Three charged spinless bosons on a sphere around a monopole

Three charged spinless bosons move on a continuous sphere of radius R = 8 bohr, pierced evenly by five flux quanta (all Landau levels, no Zeeman term). In units of R and ħ²/mR², and with kinetic momenta π, H = Σ½πᵢ² + ΣV over three pairs, with V = 8/r along the chord r. E is the lowest level with L = 9/2.

Bounds are rounded outwards (lower ones down, upper ones up). Gaps come from the printed numbers.

Shells l = 5/2, 7/2, 9/2, 11/2, … have energies 1.25, 4.75, 9.25, 14.75, … This symmetry first occurs in the configuration (5/2)³, and has 1, 3, 3, 3, 2, 6, 3, … multiplets at kinetic energies 3.75, 7.25, 10.75, 11.75, 14.25, 15.25, 17.25, … So r ≤ 2 gives E ≥ 3.75 + 3 × 4 = 15.75.

In Legendre polynomials 1/r = ΣPₖ and r = 4/3 − (4/5)P₁ − (4/21)P₂ − (4/45)P₃ − (4/77)P₄ − … By exchange symmetry and angular momentum J, that state and the first of some other symmetries have these numbers of pairs.
pair | J | ⟨1/r⟩ = ⟨P₀⟩ + ⟨P₁⟩ + … | ⟨r⟩ | L = 9/2 | L = 7/2 | L = 11/2 | L = 5/2
(5/2)², symmetric | 1 | 1 − 31/49 + 23/98 − 11/294 − 1/294 + … = 130/231 | 1800/1001 | 0 | 9/7 | 0 | 66/35
(5/2)², symmetric | 3 | 1 − 11/49 − 29/196 + 79/1764 + 19/1764 + … = 1105/1617 | 1.5366 | 13/6 | 2/3 | 14/9 | 11/90
(5/2)², symmetric | 5 | 1 + 25/49 + 25/196 + 25/1764 + 1/1764 + … = 4199/2541 | 0.89959 | 5/6 | 22/21 | 13/9 | 125/126
For L = 9/2, first order is 3.75 + 8 × (1.4806 + 1.3771), so E ≤ 26.612. Bazley's V ≥ Π(ΠV⁻¹Π)⁻¹Π, with Π projecting on this configuration, puts 1/⟨r⟩ for ⟨1/r⟩, giving 3.75 + 8 × (1.4100 + 0.9263) ≈ 22.440, but the untouched levels start at 7.25, so only that much is proved.

Projecting V + c on all products under a kinetic cut leaves the others above cut − 3c. For example 1/(V + 10.1) ≈ 0.0597 − 0.0172P₁ − 0.00975P₂ − 0.00624P₃ − … Against Rayleigh–Ritz there, relative to the Coulomb shift 17.6:
cut | multiplets | c | lower | upper | gap | time
10.75 | 4 | 0 | 10.750 | 21.619 | 62% | 10 ms
14.25 | 10 | 0 | 14.250 | 21.469 | 41% | 30 ms
18.75 | 21 | 0 | 18.750 | 21.392 | 15% | 50 ms
25.25 | 44 | 1.2 | 21.3765 | 21.3823 | 0.033% | 0.12 s
35.25 | 92 | 4.6 | 21.3780 | 21.3808 | 0.016% | 0.37 s
51.75 | 198 | 10.1 | 21.3785 | 21.3802 | 0.0097% | 11 s (with set-up for all rows)
At the last cut c = 0 would give 21.3782. Altogether 21.3785 ≤ E ≤ 21.3802. In the trial state's main configurations, the projected (and trial) state has weight 0.586 (0.584) in (5/2)³, 0.392 (0.394) in (5/2)²(7/2), 0.013 (0.013) in (5/2)²(9/2), 0.003 (0.003) in (5/2)(7/2)(9/2) and 0.003 (0.003) in (7/2)³, and its pairs average P₁ ≈ −0.263 (−0.263), P₂ ≈ −0.133 (−0.133) and P₃ ≈ 0.062 (0.062).

The same method encloses those other symmetries' lowest levels.
symmetry | first in | first order | lowest level | against E
L = 7/2 | (5/2)³ | 3.75 + 8 × (0.7236 + 0.4556 + 1.7312) ≈ 27.033 | [21.4074, 21.4112] | 0.0272 to 0.0327 above
L = 11/2 | (5/2)³ | 3.75 + 8 × (1.0630 + 2.3869) ≈ 31.349 | [23.3622, 23.3693] | 1.9820 to 1.9908 above
L = 5/2 | (5/2)³ | 3.75 + 8 × (1.0612 + 0.0835 + 1.6394) ≈ 26.023 | [20.7124, 20.7153] | 0.6632 to 0.6678 below